10 repelling beads joined by 9 springs into a tree

Classical beads a to j move in three dimensions. Each of the springs ab, bc, bi, bj, cd, de, ef, eg, eh has the energy r²/2, and each of the 45 pairs of beads adds 1/r, r being their distance. Springs can cross. Enclose the lowest energy E₀.

Bounds are rounded outwards (lower ones down, upper ones up), the best c down, and energies in other dimensions up. Unless stated otherwise, gaps come from the printed bounds.

For any w > 0, 1/r ≥ m(w) − wr²/2 with m = (3/2)w^(1/3), and equality at w = 1/r³. Giving each pair a weight w leaves Σ m(w) plus a quadratic form in the positions, with the matrix Ω = L − L(w), where L is the springs' graph Laplacian and L(w) that of the weights. So Ω ⪰ 0 proves E₀ ≥ Σ m(w).

Equal weights. The degrees are 1, 4, 2, 2, 4, 1, 1, 1, 1, 1, and det(λ − L) = λ(λ − 1)⁵(λ − 5)(λ³ − 8λ² + 15λ − 2). Its lowest nonzero root, 0.1442, must cover the eigenvalue 10w of L(w), so w = 0.01442 and E₀ ≥ 16.42.

Paths. There are 9, 14, 7, 6, 9 pairs at graph distances D = 1, 2, 3, 4, 5. Try w = c/D³. By Cauchy–Schwarz a pair's r² is at most D times the sum of r² along a shortest path, so it loads each spring there by c/D², shared equally among such paths. The loads, divided by c, are
bc de: 1 + 4/4 + 4/9 + 6/16 + 9/25 = 3.1794
cd: 1 + 2/4 + 7/9 + 6/16 + 9/25 = 3.0128
ab bi bj ef eg eh: 1 + 3/4 + 1/9 + 1/16 + 3/25 = 2.0436
Loads up to 1 keep Ω ⪰ 0, so c ≈ 0.3145. The unrounded c gives m ≈ 1.0201, 0.5100, 0.3400, 0.2550, 0.2040 and E₀ ≥ 22.06. Testing Ω directly allows c = 0.3799, for 23.50.

Free weights. E is convex in the Gram matrix of the beads, so its minimum in 9 dimensions is easy to find, and its unrounded distances give the best w, here rounded down.
pairs | D | r | w | m | r in 3D
ab bi bj ef eg eh | 1 | 1.275 | 0.482 | 1.1761 | 1.27
bc de | 1 | 1.597 | 0.245 | 0.9386 | 1.60
cd | 1 | 1.505 | 0.293 | 0.9963 | 1.51
ac ci cj df dg dh | 2 | 2.479 | 0.0656 | 0.6050 | 2.48
ai aj fg fh gh ij | 2 | 1.933 | 0.138 | 0.7751 | 1.93
bd ce | 2 | 3.103 | 0.0334 | 0.4831 | 3.10
ad cf cg ch di dj | 3 | 3.883 | 0.017 | 0.3857 | 3.88
be | 3 | 4.700 | 0.00963 | 0.3191 | 4.70
ae bf bg bh ei ej | 4 | 5.432 | 0.00623 | 0.2760 | 5.43
af ag ah fi fj gi gj hi hj | 5 | 6.139 | 0.00432 | 0.2443 | 6.04–6.34
Ω has the diagonal 0.14, 2.247, 1.181, 1.181, 2.247, 0.14, 0.14, 0.14, 0.14, 0.14, and exact elimination finds only the positive pivots 0.140, 0.334, 0.362, 0.263, 0.675, 0.002, 0.001, 0.0004, 0.001. So E₀ ≥ 25.664. Weights of 14 digits (<0.01 s) give 25.6806, and with the best of 150 descents in 3D,
25.6806 ≤ E₀ ≤ 25.6819.

Relative to the upper bound, the gap is 36% with equal weights, 14% with paths, 8.5% with the best c and 0.0051% with free weights. The relaxed optimum spans 5 dimensions (numerically), with Σx² = 65.0, 1.87, 1.87, 1.87, 1.87 along its principal axes. The trial has Σx² = 65.0, 3.73, 3.73. Of the gap, from unrounded values, under 0.1% is the quadratic form Ω, and the tangents lose over 99.9%, led by the row of af (99.9%). The best energies found in 1D (31.9037) and in 2D (25.9901) obey the same bound.